⁴³Sc in the f7/2–p3/2–p1/2–f5/2 shell model with a Gaussian force, spin 1/2

⁴³Sc is modelled as one proton and two neutrons outside an inert ⁴⁰Ca core, in the finite basis of the orbits 0f7/2, 1p3/2, 1p1/2 and 0f5/2 at ε = 0, 2.1, 4 and 6.5 MeV. They interact only through the force v exp(−r₁₂²/(0.6 b)²), for oscillator orbitals of length b, with v = −72, −48, 24 and 120 MeV in triplet-even, singlet-even, triplet-odd and singlet-odd states. Bound E, the lowest of the 42 levels with spin I = 1/2.

Bounds are rounded outwards (lower ones down, upper ones up). Gaps come from the printed numbers.

Some diagonal elements of the interaction V, in MeV:
f7/2–f7/2, J = 0…7: −1.25, −0.13, −0.25, −0.30, −0.12, −0.52, −0.06, −1.36
f7/2–p3/2, J = 2…5: 0.03, −0.53, 0.03, −1.27 (T = 0) and −0.49, 0.07, −0.15, 0.13 (T = 1)
p3/2–p3/2, J = 0…3: −0.98, −0.49, −0.16, −1.24
Between J = 0 pairs in f7/2, p3/2, p1/2, f5/2, V ≈ [−1.25, −0.50, −0.39, −1.40; −0.50, −0.98, −0.81, −0.47; −0.39, −0.81, −0.41, −0.29; −1.40, −0.47, −0.29, −0.84].

Average over all determinants of protons (f7/2)¹, neutrons (f7/2)². Pair counts times means of the unrounded V, isospin 0 then 1, are (9/8)·(−0.795) + 1.875·(−0.154) for f7/2–f7/2. With Σε = 0, this centroid, taken without regard to spin, is −1.18.

H is the sum over 3 pairs of V + (ε₁ + ε₂)/2, whose lowest eigenvalues, with their (J, T), are at least −2.165 (1, 0), −1.716 (0, 1), −1.360 (7, 0) and −1.056 (3, 0). So E ≥ 3·(−2.165) ≥ −6.50.

Minimizing ⟨H⟩ over two-body density matrices that obey necessary conditions gives a lower bound. Coupled to good angular momentum, the matrix has 195 entries, with ⟨I²⟩ = 3/4 and ⟨T²⟩ ≥ 3/4. D, Q and G require ⟨O†O⟩ ≥ 0 for O = aa, a†a† and a†a, and T1 and T2 require ⟨O†O + OO†⟩ ≥ 0 for a†a†a† and a†a†a, in blocks labelled by the rank and isospin of O. Where a row's optimum clearly violates a block not yet imposed, one is named.
conditions | blocks, largest size | E ≥ | gap | violated eigenvalue | time
D | 14, 8 | −5.22 | 80% | G(5, 0): −0.033 | 70 ms
DQ | 28, 8 | −5.22 | 80% | G(5, 0): −0.033 | 0.1 s
DG | 30, 13 | −4.17 | 56% | T2(7/2, 1/2): −0.0083 | 0.2 s
DQG | 44, 13 | −4.17 | 56% | T2(7/2, 1/2): −0.0083 | 0.3 s
+T1 | 63, 61 | −4.17 | 56% | T2(7/2, 1/2): −0.0083 | 2 s
+T2 | 84, 183 | −4.01 | 53% | – | 46 s
From above, diagonalization (472 states, 50 ms) gives −1.67. So −4.01 ≤ E ≤ −1.67 MeV, with the lower bound from the +T2 row, whose own certificate isn't printed. Gaps to that upper bound are shares of 4.45 MeV, the depth of V's lowest eigenvalue.

In the trial state, the DQG certificate's squares make up its gap of 2.50 MeV (G 83%, D 17%). Of its 16 G blocks, these matter most. Listed, from unrounded values, are the lowest eigenvalue at the DQ optimum, the MeV lost if the block is dropped, its squares' value in the trial state, and the main transitions in its leading square.
block | eigenvalue | loss | value | transitions
(1, 0) | −0.02 | 0.15 | 0.37 | 50% f5/2→f5/2, 38% f7/2→f7/2, 8% f5/2→f7/2
(3, 0) | −0.03 | 0.046 | 0.82 | 23% f7/2→f7/2, 20% f5/2→f7/2, 17% f5/2→f5/2
(5, 0) | −0.03 | 0.030 | 0.47 | 73% f5/2→f7/2, 17% f7/2→f7/2, 7% f5/2→f5/2
(1, 1) | 0.01 | 0.015 | 0.11 | 28% f5/2→p3/2, 28% f5/2→f7/2, 14% p1/2→p3/2
(2, 0) | −0.03 | 0.0061 | 0.27 | 37% p3/2→f7/2, 28% f5/2→p1/2, 20% p1/2→f5/2

The orbits' occupations (uncertified), and the number of pairs in the fullest J = 0 isotriplet:
optimum | f7/2 | p3/2 | p1/2 | f5/2 | pairs
DQ | 2.53 | 0.20 | 0.07 | 0.20 | 1.50
DQG | 2.70 | 0.16 | 0.04 | 0.10 | 1.43
+T1 | 2.70 | 0.16 | 0.04 | 0.10 | 1.43
+T2 | 2.75 | 0.13 | 0.03 | 0.09 | 1.42
diagonalization | 2.43 | 0.34 | 0.15 | 0.08 | 0.11

With ⟨H⟩ ≤ −1.67 added, the last rung proves that the lowest state has, on average, 1.11 to 3.00 nucleons in f7/2, 0.00 to 1.57 in p3/2, 0.00 to 0.74 in p1/2 and 0.00 to 0.85 in f5/2.